Bounds on BeH₄⁶⁺ (line, R = 1.5 bohr) carried over from other molecules

Two electrons move in the continuum around fixed nuclei: Be, H(1), H(2), H(3) and H(4) lie on a line in that order, with spacing R, where R = 1.5. In atomic units Ĥ = h₁ + h₂ + 1/r₁₂, with h = −∇²/2 − 4/r_Be − 1/r_H(1) − 1/r_H(2) − 1/r_H(3) − 1/r_H(4). Energies omit the nuclear repulsion, 3·1/1.5 + 4/1.5 + 2·1/3 + 4/3 + 1/4.5 + 4/4.5 + 4/6 ≈ 8.444. The point group is C∞v, of whose rotations about the z axis only multiples of 45° are used to sort the states. How well do certified results for other charges and sizes bound the energy E of its lowest singlet and triplet, with no new integral?

Bounds are rounded outwards (lower ones down, upper ones up), with L/κ and its weighted sum rounded down and the cost of missing charge up. Percentages come from the printed numbers.

Let another molecule have the certified lower bound L, and fit on some of these centres when enlarged κ times. Scaling gives κT − ΣZ/r + 1/r₁₂ ≥ L/κ with its charges Z, where T is the kinetic energy. From a library of solved molecules of comparable charge and size, a linear program picks some, with weights w that use no more repulsion than Ĥ has (Σw ≤ 1), and leave a share t = 1 − Σwκ ≥ 0 of T. If charges totalling z are missing once w is rounded down, they and tT are bounded like a hydrogenic atom, which costs z²/t for singlets and 5z²/(8t) for triplets. Then E is at least Σ wL/κ less that cost. Each row names a molecule, its charges and the centres that it is put on, and κ is the first two centres' distance here over that in the molecule (rounded up if irrational). The linear program is run with molecules of up to two, four and then five centres, and a run is left out if it closes under a tenth of the remaining gap to the direct upper bound below.

singlets of diatomics | L | κ | Z at Be | Z at H(1) | Z at H(2) | Z at H(3) | Z at H(4) | L/κ | w
LiHe³⁺ (3, 2) on Be, H(1) | −8.620 | 1.5/3 = 0.5 | 3 | 2 | 0 | 0 | 0 | −17.240 | 2/9
BH⁴⁺ (5, 1) on Be, H(2) | −22.698 | 3/3 = 1 | 5 | 0 | 1 | 0 | 0 | −22.698 | 2/9
BLi⁶⁺ (5, 3) on Be, H(2) | −24.434 | 3/2.5 = 1.2 | 5 | 0 | 3 | 0 | 0 | −20.362 | 0.25
C₂¹⁰⁺ (6, 6) on H(3), H(4) | −44.857 | 1.5/1.25 = 1.2 | 0 | 0 | 0 | 6 | 6 | −37.381 | 1/6
NH⁶⁺ (7, 1) on Be, H(2) | −45.582 | 3/2.5 = 1.2 | 7 | 0 | 1 | 0 | 0 | −37.985 | 1/36
NB¹⁰⁺ (7, 5) on Be, H(1) | −52.809 | 1.5/1.25 = 1.2 | 7 | 5 | 0 | 0 | 0 | −44.008 | 1/9
weighted sum |  | 1 | 4 | 1 | 1 | 1 | 1 | −26.1407 | 1

No charge is missing, so E ≥ −26.1407.

singlets of up to four centres | L | κ | Z at Be | Z at H(1) | Z at H(2) | Z at H(3) | Z at H(4) | L/κ | w
BLiH⁷⁺ (5, 1, 3) on Be, H(1), H(2) | −25.371 | 1.5/1.5 = 1 | 5 | 1 | 3 | 0 | 0 | −25.371 | 0.25
Li₂H₂⁶⁺ (3, 1, 1, 3) on Be, H(1), H(3), H(4) | −12.173 | 1.5/1.25 = 1.2 | 3 | 1 | 0 | 1 | 3 | −10.145 | 0.25
BH₃⁶⁺ (5, 1, 1, 1) on Be, H(1), H(3), H(4) | −24.571 | 1.5/1.25 = 1.2 | 5 | 1 | 0 | 1 | 1 | −20.476 | 0.25
LiHeH₂⁵⁺ (3, 1, 1, 2) on Be, H(1), H(2), H(3) | −9.020 | 1.5/2.5 = 0.6 | 3 | 1 | 1 | 2 | 0 | −15.034 | 0.25
weighted sum |  | 1 | 4 | 1 | 1 | 1 | 1 | −17.7565 | 1

No charge is missing, so E ≥ −17.7565. From above, the library's best singlet trial function for this shape, that of LiH₄⁵⁺ (3, 1, 1, 1, 1) on Be, H(1), H(2), H(3), H(4), with κ = 1, has T ≤ 7.145, 1/r₁₂ ≤ 1.534 and Σ1/r ≥ 5.293 at Be, 1.425 at H(1), 0.689 at H(2), 0.453 at H(3) and 0.338 at H(4), so E ≤ 7.145 + (1.534 − 4·5.293 − 1.425 − 0.689 − 0.453 − 0.338) ≤ −15.398.

triplets of diatomics | L | κ | Z at Be | Z at H(1) | Z at H(2) | Z at H(3) | Z at H(4) | L/κ | w
BeHe⁴⁺ (4, 2) on Be, H(1) | −12.552 | 1.5/2 = 0.75 | 4 | 2 | 0 | 0 | 0 | −16.736 | 0.217
BHe⁵⁺ (5, 2) on Be, H(1) | −17.661 | 1.5/2 = 0.75 | 5 | 2 | 0 | 0 | 0 | −23.548 | 0.243
BLi⁶⁺ (5, 3) on Be, H(2) | −19.815 | 3/2.5 = 1.2 | 5 | 0 | 3 | 0 | 0 | −16.513 | 0.333
BLi⁶⁺ (5, 3) on Be, H(3) | −19.815 | 4.5/2.5 = 1.8 | 5 | 0 | 0 | 3 | 0 | −11.009 | 0.012
CB⁹⁺ (6, 5) on H(4), H(3) | −38.546 | 1.5/1.25 = 1.2 | 0 | 0 | 0 | 5 | 6 | −32.122 | 0.038
C₂¹⁰⁺ (6, 6) on H(3), H(4) | −44.837 | 1.5/1.25 = 1.2 | 0 | 0 | 0 | 6 | 6 | −37.365 | 0.128
NLi⁸⁺ (7, 3) on Be, H(1) | −36.547 | 1.5/1.25 = 1.2 | 7 | 3 | 0 | 0 | 0 | −30.456 | 0.025
weighted sum |  | 0.9954 | 3.983 | 0.995 | 0.999 | 0.994 | 0.996 | −21.7496 | 0.996

With z = 0.017 + 0.005 + 0.001 + 0.006 + 0.004 and t = 0.0046, E ≥ −21.7496 − 0.1480 = −21.8976.

triplets of up to four centres | L | κ | Z at Be | Z at H(1) | Z at H(2) | Z at H(3) | Z at H(4) | L/κ | w
BLiH⁷⁺ (5, 1, 3) on Be, H(1), H(2) | −20.699 | 1.5/1.5 = 1 | 5 | 1 | 3 | 0 | 0 | −20.699 | 0.04
CHeH⁷⁺ (6, 1, 2) on Be, H(1), H(2) | −24.602 | 1.5/1.5 = 1 | 6 | 1 | 2 | 0 | 0 | −24.602 | 0.12
Li₂H₂⁶⁺ (3, 1, 1, 3) on Be, H(1), H(3), H(4) | −12.173 | 1.5/1.25 = 1.2 | 3 | 1 | 0 | 1 | 3 | −10.145 | 0.24
BH₃⁶⁺ (5, 1, 1, 1) on Be, H(1), H(3), H(4) | −17.767 | 1.5/1.25 = 1.2 | 5 | 1 | 0 | 1 | 1 | −14.806 | 0.28
LiHeH₂⁵⁺ (3, 1, 2, 1) on Be, H(1), H(2), H(3) | −8.639 | 1.5/2.5 = 0.6 | 3 | 1 | 2 | 1 | 0 | −14.399 | 0.16
LiHe₂H⁶⁺ (3, 1, 2, 2) on Be, H(1), H(2), H(3) | −9.888 | 1.5/2 = 0.75 | 3 | 1 | 2 | 2 | 0 | −13.184 | 0.16
weighted sum |  | 1 | 4 | 1 | 1 | 1 | 1 | −14.7740 | 1

No charge is missing, so E ≥ −14.7740. From above, the library's best triplet trial function for this shape, that of LiH₄⁵⁺ (3, 1, 1, 1, 1) on Be, H(1), H(2), H(3), H(4), with κ = 1, has T ≤ 5.432, 1/r₁₂ ≤ 0.433 and Σ1/r ≥ 3.447 at Be, 1.646 at H(1), 1.367 at H(2), 0.811 at H(3) and 0.481 at H(4), so E ≤ 5.432 + (0.433 − 4·3.447 − 1.646 − 1.367 − 0.811 − 0.481) ≤ −12.228.

Solving this system directly shows the losses. In brackets is each bound's distance from the direct upper bound, relative to the ionization energy (the ion's ground energy, from a separate trial function, less this level's upper bound: −9.393 + 16.445 = 7.052 for ¹Σ⁺, −9.393 + 12.840 = 3.447 for ³Σ⁺):

spin | direct enclosure | direct, without electron repulsion | carried lower bounds | carried upper bound
singlet | [−16.4456601, −16.4456434] | −18.856 (34%) | −26.1407 (137%), −17.7565 (19%) | −15.398 (15%)
triplet | [−12.841161, −12.840409] | −13.567 (21%) | −21.8976 (263%), −14.7740 (56%) | −12.228 (18%)

The carried bounds alone put the triplet at least 0.6240 above the singlet.